When does a Dirac level dive? Critical couplings of a Coulomb field with a cubic cap in two dimensions

In the continuum in two dimensions (ħ = c = 1, unit mass), the radial Dirac equations are G′ + κG/r = (1 + E − V)F and F′ − κF/r = (1 − E + V)G. Here V = −ζf, with f = (4 − r³/0.027)/0.9 for r < 0.3 and 1/r beyond. For κ = −1/2, 1/2 and −3/2, bound the ζ at which the lowest level reaches the lower continuum, E = −1. Errors are relative to that ζ.

Bounds are rounded outwards (lower ones down, upper ones up). Errors come from the printed numbers.

At E = −1, eliminating F leaves the form ∫[(G′ + κG/r)²/(ζf) + (2 − ζf)G²] dr, which is positive until the level dives. Completing the square with any y(r) gives ζ ≥ inf L, where L = (2 + y′ − 2κy/r)/((1 + y²)f). Setting the form to zero for a trial G, with averages in G², gives ζ ≤ (1 + √(1 + PK))/P, with P = ⟨f⟩ and K = ⟨(G′/G + κ/r)²/f⟩. From a simple start, and with coefficients from convex optimization, each step adds the term that does best and can be rounded and proved in interval arithmetic, with near ties going to the shorter formula. A few of the others, picked by rank, are compared with it, using unrounded and uncertified optima. The tables give L at a few radii, the lower bound's error, and the time to round and prove it. Errors are measured from the middle of a validated node count's interval.

Take κ = −1/2.
1. With y = 0.6, L = (2 + 0.6/r)/(1.36f) ≥ 0.85, tightest at r ≈ 0.25.
2. Adding r/√(1 + r²) removes 83% of the error. That gain would be 99% as large with r/(1 + r²) and 50% with 1/(0.2 + r). The constant drops out. With y = 2.17r/√(1 + r²), y′ + y/r = 2.17(2 + r²)/(1 + r²)^(3/2) and L ≥ 1.252, tightest at r ≈ 0.24 and 1.3.
A node count gives 1.3343 < ζ < 1.3344.
step | L(0.03) | L(0.14) | L(0.3) | L(0.64) | L(2) | error | time
1 | 3.64 | 1.07 | 0.88 | 1.38 | 3.38 | 36% | 9 ms
2 | 1.420 | 1.325 | 1.293 | 1.385 | 1.328 | 6.2% | 40 ms
G = √r e^(−2.3r) has P ≈ 2.80380 and K = ⟨2.3²/f⟩ ≈ 2.44870, so ζ ≤ 1.357 (1.7%).

Take κ = 1/2.
1. With y = −0.6, L = (2 + 0.6/r)/(1.36f) ≥ 0.85, tightest at r ≈ 0.25.
2. Adding 1/(0.05 + r) removes 93% of the error. That gain would be 99% as large with r/(0.01 + r). With y = 0.77 − 0.442/(0.05 + r), y′ − y/r = −0.77/r + 8.84(1 + 40r)/(r(1 + 20r)²) and L ≥ 1.71, tightest at r ≈ 0.23 and 0.68.
A node count gives 1.7792 < ζ < 1.7793.
step | L(0.03) | L(0.14) | L(0.3) | L(0.64) | L(2) | error | time
1 | 3.64 | 1.07 | 0.88 | 1.38 | 3.38 | 52% | 6 ms
2 | 2.188 | 1.711 | 1.750 | 1.716 | 2.796 | 3.9% | 80 ms
G = r^(3/2) e^(−3.6r) has P ≈ 2.19868 and K = ⟨(2/r − 3.6)²/f⟩ ≈ 3.59740, so ζ ≤ 1.813 (1.9%). G = r³ e^(−9.6√r) has P ≈ 2.19265 and K = ⟨(3.5/r − 4.8/√r)²/f⟩ ≈ 3.45990, so ζ ≤ 1.793 (0.77%).

Take κ = −3/2.
1. With y = 0.8, L = (2 + 2.4/r)/(1.64f) ≥ 1.81, tightest at r ≈ 0.28.
2. Adding r/(0.01 + r²) removes 80% of the error. That gain would be 98% as large with r e^(−10r). With y = 1.5 − 0.24r/(0.01 + r²), y′ + 3y/r = 4.5/r − 96(1 + 50r²)/(1 + 100r²)² and L ≥ 2.184, tightest at r ≈ 0.49.
3. Adding r/(0.04 + r²) removes 39% of the error. That gain would be 88% as large with r e^(−20r). With y = 1.7 − 0.206r/(0.01 + r²) − 0.152r/(0.04 + r²), y′ + 3y/r = 5.1/r − 82.4(1 + 50r²)/(1 + 100r²)² − 7.6(2 + 25r²)/(1 + 25r²)² and L ≥ 2.22, tightest at r ≈ 0.11, 0.28 and 0.70.
A node count gives 2.27618 < ζ < 2.27619.
step | L(0.1) | L(0.21) | L(0.37) | L(0.67) | L(1) | error | time
1 | 3.60 | 2.02 | 1.91 | 2.28 | 2.68 | 20% | 10 ms
2 | 2.292 | 2.403 | 2.191 | 2.207 | 2.321 | 4.0% | 90 ms
3 | 2.234 | 2.309 | 2.265 | 2.222 | 2.262 | 2.5% | 0.3 s
G = r^(3/2) e^(−4.5r) has P ≈ 2.61224 and K = ⟨4.5²/f⟩ ≈ 9.23898, so ζ ≤ 2.303 (1.2%). G = r⁴ e^(−18r^(1/3)) has P ≈ 2.59396 and K = ⟨(2.5/r − 6/r^(2/3))²/f⟩ ≈ 8.98460, so ζ ≤ 2.2862 (0.44%).

The local and trial bounds alone prove that κ = −1/2 dives before κ = 1/2, and prove that κ = 1/2 dives before κ = −3/2.